Glauber dynamics of the Ising model with mixed couplings in a field on the tetragonal lattice

Every site of the tetragonal lattice (each site has 4 in-plane bonds and 2 interlayer bonds) has a spin + or −. A configuration's weight has a factor 4/5 per in-plane bond with equal spins, 4/3 per interlayer bond with equal spins and 2 per +. At rate 1 each site is redrawn given the rest. Bound the generator's least nonzero decay rate Δ, for all large periodic systems whose sides are multiples of 6 cells.

All bounds and ranges are rounded outwards (lower limits down, upper ones up). The percentage width comes from the printed bounds.

Dobrushin's bound. A one-site difference between two coupled copies heals at rate 1. It spreads to a neighbour no faster than its influence, the total variation by which it changes that neighbour's law. So Δ ≥ 1 − Σ influence. Throughout, outside neighbours are treated as independent, even if shared or adjacent, which only adds cases. A site's law, as one neighbour (the partner) changes, with one row for each value of its odds:
other neighbours | odds +:− without the partner | P(+) if the partner is +, − | influence (decimals rounded up)
in-plane bond (largest only):
in-plane +++, interlayer ++ | 2048:1125 | 8192/13817, 512/737 | 0.1019
in-plane +++, interlayer +− | 128:125 | 512/1137, 32/57 | 800/7201
in-plane +++, interlayer −− | 72:125 | 288/913, 18/43 | 0.1032
in-plane ++−, interlayer +− | 8:5 | 32/57, 2/3 | 2/19
in-plane ++−, interlayer −− | 9:10 | 18/43, 9/17 | 81/731
in-plane +−−, interlayer +− | 5:2 | 2/3, 25/33 | 1/11
in-plane +−−, interlayer −− | 45:32 | 9/17, 225/353 | 648/6001
in-plane −−−, interlayer −− | 1125:512 | 225/353, 5625/7673 | 0.0957
interlayer bond (largest only):
in-plane ++++, interlayer + | 2048:1875 | 8192/13817, 512/1137 | 0.1426
in-plane ++++, interlayer − | 384:625 | 512/1137, 288/913 | 0.1349
in-plane +++−, interlayer + | 128:75 | 512/737, 32/57 | 0.1334
in-plane +++−, interlayer − | 24:25 | 32/57, 18/43 | 350/2451
in-plane ++−−, interlayer + | 8:3 | 32/41, 2/3 | 14/123
in-plane ++−−, interlayer − | 3:2 | 2/3, 9/17 | 7/51
in-plane +−−−, interlayer − | 75:32 | 25/33, 225/353 | 0.1202
in-plane −−−−, interlayer − | 1875:512 | 625/753, 5625/7673 | 0.0970
With the largest influences rounded up, 1 − (4·0.1111 + 2·0.1428) gives Δ ≥ 0.27.

Pairs. Minus the generator is a sum H of projectors hₓ = 1 − (conditional average over site x), which commute unless adjacent, so H² ≥ H + Σ{h,h′} over bonds. Also {h,h′} ≥ −c(h + h′), with c the two sites' maximal correlation given the rest. The largest distinct values:
bond | their odds without each other | joint weights | c²
in-plane | 128:125, 128:125 | [[16384,20000], [20000,15625]] | 0.01234
interlayer | 24:25, 24:25 | [[576,450], [450,625]] | 157500²/(1026·1075·1026·1075) = 0.02039
So the largest c on each bond equals the largest influence, and this gains nothing on Dobrushin.

The coefficient of h may depend on the other sites, which h leaves alone. An exact check shows {h,h′} + ah + a′h′ ≥ 0 with these a, listed by the site's odds without its partner, for partner +, −:
interlayer bond: 2048:1875 → 0.16, 0.15; 384:625 → 0.15, 0.17; 625:96 → 0.16, 0.02; 1875:512 → 0.16, 0.05; 128:75 → 0.16, 0.11; 24:25 → 0.16, 0.14; 25:6 → 0.15, 0.05; 75:32 → 0.16, 0.09; 8:3 → 0.15, 0.08; 3:2 → 0.16, 0.11
in-plane bond: 2048:1125 → 0.09, 0.13; 128:125 → 0.1, 0.14; 1125:512 → 0.08, 0.15; 72:125 → 0.08, 0.12; 128:45 → 0.08, 0.13; 125:18 → 0.05, 0.09; 125:32 → 0.07, 0.13; 8:5 → 0.09, 0.14; 9:10 → 0.09, 0.14; 40:9 → 0.06, 0.11; 45:32 → 0.09, 0.14; 5:2 → 0.08, 0.14
Over its bonds, a site's a add up, for example, to 0.15 + 0.15 + 4·0.1 = 0.7 amid in-plane ++++, interlayer +−; 2·0.16 + 0.13 + 3·0.08 = 0.69 amid in-plane +++−, interlayer ++; 0.11 + 0.16 + 0.14 + 3·0.09 = 0.68 amid in-plane +++−, interlayer +−; 2·0.15 + 2·0.13 + 2·0.06 = 0.68 amid in-plane ++−−, interlayer ++; 0.08 + 0.16 + 2·0.14 + 2·0.08 = 0.68 amid in-plane ++−−, interlayer +−; 2·0.14 + 0.12 + 3·0.09 = 0.67 amid in-plane +++−, interlayer −−; 2·0.11 + 2·0.14 + 2·0.09 = 0.68 amid in-plane ++−−, interlayer −−. The largest possible sum is 0.7, so Δ ≥ 0.3.

Clusters. A semidefinite program shares the products in H² among the bonds and the connected sets of k sites, so that each set's Σb{h,h′} + Σah is ≥ 0 for every boundary. Then Δ ≥ 1 − Σa, summed over the sets that contain a site.
k | shapes | boundary cases | Δ ≥ (each a constant) | Δ ≥ (each a depends on the neighbours) | unknowns in the latter | seconds
2 | 2 | 133 | 0.270 | 0.344 | 44 | 0.06
3 | 3 | 2070 | 0.280 | 0.351 | 213 | 4
Without the positive products of non-neighbours, k = 3 gives 0.349.

Upper bound. Δ ≤ ⟨H²⟩/⟨H⟩ for any test function. Take Σεₓuₓ, with u = 1, −1 on +, − and ε changing sign across in-plane bonds only. With dₓ = hₓuₓ, the ratio is 1 + 2Σ_bonds Re(ε*ε′)⟨dd′⟩/Σ_sites |ε|²⟨d²⟩. Each average lies between its extremes over all boundary conditions of a surrounding patch:
patch | ⟨d²⟩ | ⟨dd′⟩ in-plane | ⟨dd′⟩ interlayer | Δ ≤
12 sites (0.03 s) | 0.672 to 0.937 | 0.0551 to 0.0965 | −0.129 to −0.072 | 0.612
14 sites (0.04 s) | 0.69 to 0.935 | 0.0572 to 0.096 | −0.129 to −0.073 | 0.600
20 sites (1 s) | 0.752 to 0.928 | 0.063 to 0.0945 | −0.127 to −0.079 | 0.559
Per cell, the last is 1 + (−4·0.063 − 2·0.079)/(0.928). So 0.351 ≤ Δ ≤ 0.559, a width of 37% of the upper bound.